Bound states of a waveguide junction with three leads

· · · · A B ·
· · · · · C D
· E F G H I ·
← J · ↓ · K →
· · · · · L ·

The lettered columns are 1, 3, 3, 2, 1 and 3 wide, and the rows, from the top, 1, 3, 2, 2 and 1 high. Each arrow continues its row or column to infinity. With hard walls, bound the eigenvalues λₙ of −∇² below the continuum.

Bounds are rounded outwards (lower ones down, upper ones up).

The leads are 2 and 3 wide, so the continuum's edge is π²/9 = 1.096623. Cutting off the leads and separating these pieces, with Neumann conditions on all sides that aren't entirely wall, can only lower any level that lies below the edge:

piece | size | hard on | levels/π²
AB | 3×1 | left, right, top | too high: (1/3)² + (1/2)² = 13/36
C | 1×3 | left | too high: (1/2)² + 0 = 1/4
D | 3×3 | right, bottom, top | too high: (1/6)² + (1/3)² = 5/36
E | 1×2 | left, top | too high: (1/2)² + (1/4)² = 5/16
F | 3×2 | bottom, top | too high: 0 + (1/2)² = 1/4
G | 3×2 | top | 0 + (1/4)² = 1/16; too high: (1/3)² + (1/4)² = 25/144
H | 2×2 | bottom, top | too high: 0 + (1/2)² = 1/4
I | 1×2 | right | too high: (1/2)² + 0 = 1/4
J | 1×2 | right, bottom | too high: (1/2)² + (1/4)² = 5/16
KL | 1×3 | left, bottom | too high: (1/2)² + (1/6)² = 5/18

With one value below 1/9, at most one level lies there. Hard walls around CD give 25/144, too high to show binding.

Hersch's method gives each shared border its own number p, and adds p∫ψ² over that border to the energy on one side and −p∫ψ² on the other, which changes nothing in total. Each rectangle then separates into intervals with these Robin coefficients at their ends (∞ at walls, 0 at leads), and the lettered part's energy is at least the lowest rectangle's level. The table gives each interval's two coefficients and its ground state, with rounded constants and coordinates measured within the rectangle, and adds up the exact levels, each rounded down.

cell | x ends: ground state | y ends: ground state | level ≥
A | (∞, −2.96): sinh(2.96x) | (∞, ∞): sin(πy) | −8.762 + 9.869 = 1.107
B | (2.96, ∞): sin(2.45(1−x)) | (−2.26, ∞): sinh(2.21(1−y)) | 6.003 − 4.866 = 1.137
C | (∞, 0.33): sin(1.76x) | (−1.41, 2.26): sinh(1.41(3−y) + 0.73) | 3.085 − 1.988 = 1.097
D | (−0.33, ∞): sin(0.0577(3−x)) | (∞, ∞): sin(πy/3) | 0.003 + 1.096 = 1.099
E | (∞, −1.09): sinh(0.524x) | (1.19, ∞): sin(1.18(2−y)) | −0.275 + 1.392 = 1.117
F | (1.09, −1.17): cosh(1.17x + 1.7) | (∞, ∞): sin(πy/2) | −1.370 + 2.467 = 1.097
G | (1.17, 1.16): sin(0.691x + 0.53) | (0, ∞): cos(πy/4) | 0.476 + 0.616 = 1.092
H | (−1.16, 0.92): cosh(1.16(2−x) + 1.1) | (∞, ∞): sin(πy/2) | −1.352 + 2.467 = 1.115
I | (−0.92, ∞): sin(0.486(1−x)) | (1.18, 1.41): cos(0.940y − 0.90) | 0.236 + 0.884 = 1.120
J | (0, ∞): cos(πx/2) | (∞, −1.19): sinh(1.17y) | 2.467 − 1.365 = 1.102
K | (∞, 0): sin(πx/2) | (2.97, −1.18): sinh(1.17y + 0.42) | 2.467 − 1.371 = 1.096
L | (∞, ∞): sin(πx) | (∞, −2.97): sinh(2.95y) | 9.869 − 8.726 = 1.143

The lowest is 1.092, which is below the edge and decides nothing.

Cut each lead off. A hard wall at the cut raises the levels. A Robin wall with the coefficient κ = √(t − ε), where t is that lead's threshold, can only lower any level that lies below the energy ε. With ε at the edge, finite elements (Lehmann–Goerisch from below, Ritz from above) bracket the count:

lead kept, in widths | Robin levels ≥ | hard levels ≤ | count | time
0 | 1.226 | 1.694 | 0 | 0.6 s
1/2 | 1.164 | 1.551 | 0 | 0.3 s
3/2 | 1.123 | 1.232 | 0 | 0.3 s

So no level lies below the edge.